Two electrons in a tilted box with a barrier, in one dimension

Two electrons (ħ = m = 1) move in the continuum between hard walls at x = ±3, in the potential v(x) = 0.5x + 4χ[0.75, 1.25], where χ is 1 on its interval and 0 elsewhere. They have the softened Coulomb repulsion w(r) = 0.5/√(r² + 0.25). E is the lowest singlet, and E′ the lowest triplet.

Bounds, including those on w, one-electron levels and Onsager's cost, are rounded outwards (lower ones down, upper ones up). Tabulated gaps and the percentage recovered come from the printed numbers.

The lowest one-electron levels are:
orbital | free wavenumber | energy to first order in v | certified at least
1 | (1/6)π | 0.137 + 0.498 | −0.325
2 | (1/3)π | 0.548 + 0.492 | 0.723
3 | (1/2)π | 1.234 + 0.033 | 1.899
4 | (2/3)π | 2.193 + 0.471 | 2.314
Dropping w gives E ≥ −2 × 0.325 = −0.650, and w ≥ w(6) ≥ 0.083 raises that to −0.567.

Onsager: w is positive definite, so the two electrons with countercharges 0.8 and 0.9 at −2 and −1 have energy ≥ 0, self-terms included. In place of their repulsion, v gains 0.8w(|x + 2|) + 0.9w(|x + 1|), at a cost of ½(2 + 0.8² + 0.9²)w(0) + 0.72w(1) ≤ 2.047. The new levels give E ≥ 2 × 0.771 − 2.047 = −0.505, recovering 24% of w's effect (about 0.611).

A preliminary trial state gives E ≤ −0.03. Bazley's inequality w ≥ P[P(w + c)⁻¹P]⁻¹P − c holds for any projection P and shift c > 0. If P keeps the orbital products with energy under the cutoff −0.03 + c, all others stay at or above −0.03, and a finite matrix gives the bound. For the orbitals (1,1) alone, ⟨w⟩ ≈ 0.634 would become 1/0.6261 − 1 ≈ 0.597 at c = 1. The cutoff 0.97 keeps (1,1) and (1,2), where 1/(w + 1) ≈ [[0.626, −0.033], [−0.033, 0.635]]. From unrounded entries and orbital energies, H becomes [[−0.047, 0.082], [0.082, 0.979]], which gives −0.054. The final trial state's main configurations in the first eight orbitals have these uncertified weights.
orbitals | energy | in that matrix's lowest state | in the final trial state
(1,1) | −2 × 0.325 = −0.650 | 0.9937 | 0.9858
(1,2) | −0.325 + 0.723 = 0.398 | 0.0063 | 0.0065
(2,2) | 2 × 0.723 = 1.446 | left out | 0.0050
(1,4) | −0.325 + 2.314 = 1.989 | left out | 0.0010
(1,3) | −0.325 + 1.899 = 1.574 | left out | 0.0008
(2,3) | 0.723 + 1.899 = 2.622 | left out | 0.0002
all others | – | under 0.0005 | 0.0007

Rayleigh–Ritz gives upper bounds, and gaps are relative to w's effect, 0.611.
c | cutoff | states | lower | upper | gap | time
1 | 0.97 | 2 | −0.054 | −0.020 | 5.6% | 20 ms
3 | 2.97 | 6 | −0.0410 | −0.0356 | 0.88% | 20 ms
10 | 9.97 | 25 | −0.03897 | −0.03870 | 0.044% | 20 ms
30 | 29.97 | 82 | −0.038885 | −0.038870 | 0.0025% | 30 ms
At the fixed cutoff 9.97, c = 0.5 gives −0.041205, c = 5 gives −0.039196, c = 10 gives −0.038968 and c = 11 gives only the omitted states' 9.97 − 11 = −1.03. Altogether −0.038885 ≤ E ≤ −0.038870. Even without w, the enclosures of the orbital energies would leave a gap of 4.5×10⁻⁶.

The same method encloses the other state.
state | bound without w | main orbitals and weight | lower | upper | minus E
lowest triplet | 0.398 | (1,2), over 99% | 0.742474 | 0.742525 | [0.781344, 0.781410]

Other repulsions give:
w | E | E′ − E
0.05/√(r² + 0.25) | [−0.58552, −0.58550] | [1.01990, 1.01997]
0.125/√(r² + 0.25) | [−0.49163, −0.49161] | [0.97819, 0.97826]
0.25/√(r² + 0.25) | [−0.33753, −0.33751] | [0.91031, 0.91038]
0.75/√(r² + 0.25) | [0.24588, 0.24592] | [0.66260, 0.66270]